Order of two Bloch levels at Y in a rectangular lattice with plane group p2mm

A particle in the infinite continuum has H = −∇² + V, with

V = −1.5 C₁ − 1.5 C₂
C₁ = cos x
C₂ = cos 2x cos y

The coordinates are the phases bᵢ·r of the cell's reciprocal basis, so ∇² = ∂x² + 1.5∂y², with energies in units of ħ²b₁²/2m. Reciprocal vectors G = (h, j) have integer entries, and |G|² = h² + 1.5j².

At Bloch vector k = (0, 1/2), sector A is even under (x, y) → (−x, y), and odd under (x, −y). Sector B is even under (−x, y) and (−x, −y). Bound their lowest levels, E_A and E_B, and Δ = E_B − E_A.

Bounds are rounded outwards (lower ones down, upper ones up). Percentages, and bounds on Δ for this V, come from the printed numbers.

Term by term, V ≥ v = −(1.5×1 + 1.5×1) = −3.

Sector A has symmetrized waves of kinetic energy 0.375, 1.375, 3.375, …, of which seven are needed.

function | kinetic energy t | mean square
f₁ = sin(y/2) | 0.375 | 1/2
f₂ = cos x sin(y/2) | 1.375 | 1/4
f₃ = cos 2x sin(y/2) | 4.375 | 1/4
f₄ = cos x sin(3y/2) | 4.375 | 1/4
f₅ = cos 2x sin(3y/2) | 7.375 | 1/4
f₆ = cos 3x sin(y/2) | 9.375 | 1/4
f₇ = cos 3x sin(3y/2) | 12.375 | 1/4

C₁f₁ = f₂
C₂f₁ = −(1/2) f₃ + (1/2) f₅
Vf₁ = −1.5 f₂ + 0.75 f₃ − 0.75 f₅
C₁f₂ = (1/2) f₁ + (1/2) f₃
C₂f₂ = −(1/4) f₂ + (1/4) f₄ − (1/4) f₆ + (1/4) f₇
Vf₂ = −0.75 f₁ + 0.375 f₂ − 0.75 f₃ − 0.375 f₄ + 0.375 f₆ − 0.375 f₇

So f₁ has energy θ = 0.375, and squared couplings (after normalization) w₂ = 1.5²/2 = 1.125, w₃ = 0.75²/2 = 0.28125 and w₅ = 0.75²/2 = 0.28125. Orthogonal to f₁ and f₂, H ≥ t + v ≥ 3.375 − 3 = 0.375. So E = −0.29 is a lower bound if the Schur complement of H − E on f₁ and f₂ is nonnegative. Each other function lowers that by at most the product of its couplings over t + v − E, which leaves 1/2 × [[a, b], [b, c]], with
a = 0.665 − 0.28125/1.665 − 0.28125/4.665 ≥ 0.435
c = 1.02 − 0.3515625/1.665 − 0.0703125/6.665 − 0.0703125/9.665 ≥ 0.791
|b| = |−0.75 + 0.28125/1.665| ≤ 0.582
As a > 0 and ac ≥ b², E_A ≥ −0.29. From above, f₁ + u f₂ has energy (0.375 − 1.5 u + 0.875 u²)/(1 + 0.5 u²), and u = 0.77 gives E_A ≤ −0.20.

Sector B starts at t = 0.375, 1.375, 3.375, …, of which seven are needed.

function | t | mean square
g₁ = cos(y/2) | 0.375 | 1/2
g₂ = cos x cos(y/2) | 1.375 | 1/4
g₃ = cos 2x cos(y/2) | 4.375 | 1/4
g₄ = cos x cos(3y/2) | 4.375 | 1/4
g₅ = cos 2x cos(3y/2) | 7.375 | 1/4
g₆ = cos 3x cos(y/2) | 9.375 | 1/4
g₇ = cos 3x cos(3y/2) | 12.375 | 1/4

C₁g₁ = g₂
C₂g₁ = (1/2) g₃ + (1/2) g₅
Vg₁ = −1.5 g₂ − 0.75 g₃ − 0.75 g₅
C₁g₂ = (1/2) g₁ + (1/2) g₃
C₂g₂ = (1/4) g₂ + (1/4) g₄ + (1/4) g₆ + (1/4) g₇
Vg₂ = −0.75 g₁ − 0.375 g₂ − 0.75 g₃ − 0.375 g₄ − 0.375 g₆ − 0.375 g₇

Here θ = 0.375, and w₂ = 1.5²/2 = 1.125, w₃ = 0.75²/2 = 0.28125 and w₅ = 0.75²/2 = 0.28125. Keeping g₁ and g₂, with E = −0.84 below 3.375 − 3:
a = 1.215 − 0.28125/2.215 − 0.28125/5.215 ≥ 1.034
c = 0.92 − 0.3515625/2.215 − 0.0703125/7.215 − 0.0703125/10.215 ≥ 0.744
|b| = |−0.75 − 0.28125/2.215| ≤ 0.877
As a > 0 and ac ≥ b², E_B ≥ −0.84. From above, g₁ + u g₂ has energy (0.375 − 1.5 u + 0.5 u²)/(1 + 0.5 u²), and u = 1.1 gives E_B ≤ −0.41.

So far −0.64 ≤ Δ ≤ −0.12, which already puts B lower. Now let P project on a sector's n functions of least kinetic energy, listed above or not. Ritz's upper bound ignores the rest. Schur's lower bound keeps the couplings to them, but lowers V to −3 among them. Aronszajn's lowers W = V + 3 ≥ 0 to WP(PWP)⁻¹PW, and also bounds the second level, which Temple's inequality needs.

sector | n | Ritz (upper) | Schur | Aronszajn | Temple | (upper − best lower)/splitting | time
A | 1 | 0.38 | −2.11 | −1.78 | no bound | 560% | 3 ms
A | 3 | −0.201 | −0.286 | −0.280 | −0.501 | 20% | 3 ms
A | 8 | −0.2476 | −0.2532 | −0.2530 | −0.2733 | 1.4% | 3 ms
A | 19 | −0.2518517 | −0.2518553 | −0.2518553 | −0.2518998 | 0.00093% | 3 ms
B | 1 | 0.38 | −2.11 | −1.78 | no bound | 560% | 3 ms
B | 3 | −0.41 | −0.87 | −0.76 | −1.11 | 91% | 3 ms
B | 8 | −0.6301 | −0.6391 | −0.6387 | −0.6714 | 2.2% | 3 ms
B | 19 | −0.637311 | −0.637329 | −0.637328 | −0.637511 | 0.0044% | 3 ms
B | 42 | −0.63732662 | −0.63732663 | −0.63732663 | −0.63732664 | 2.6×10⁻⁶% | 5 ms

Hence −0.38547493 ≤ Δ ≤ −0.38547132, and B is lower. Among all the levels at this k (uncertified), E_A is band 2 and E_B is band 1.

First-order perturbation theory gives Δ = 0, missing the splitting. Second order gives 0.375 − 1.125/1 − 0.28125/4 − 0.28125/7 ≈ −0.860 for A, which is provably too low, by about 158% of |Δ|. For B it gives 0.375 − 1.125/1 − 0.28125/4 − 0.28125/7 ≈ −0.860, which is provably too low, by about 58% of |Δ|.

By Hellmann–Feynman, ⟨C⟩ is a level's slope in that term's amplitude. Every term has mean 0 in f₁ and g₁. The means in the converged states are uncertified.

term | mean in state A | in state B
C₁ | 0.58 | 0.79
C₂ | 0.02 | 0.27

Removing any one term leaves a proved |Δ| ≤ 0.000001.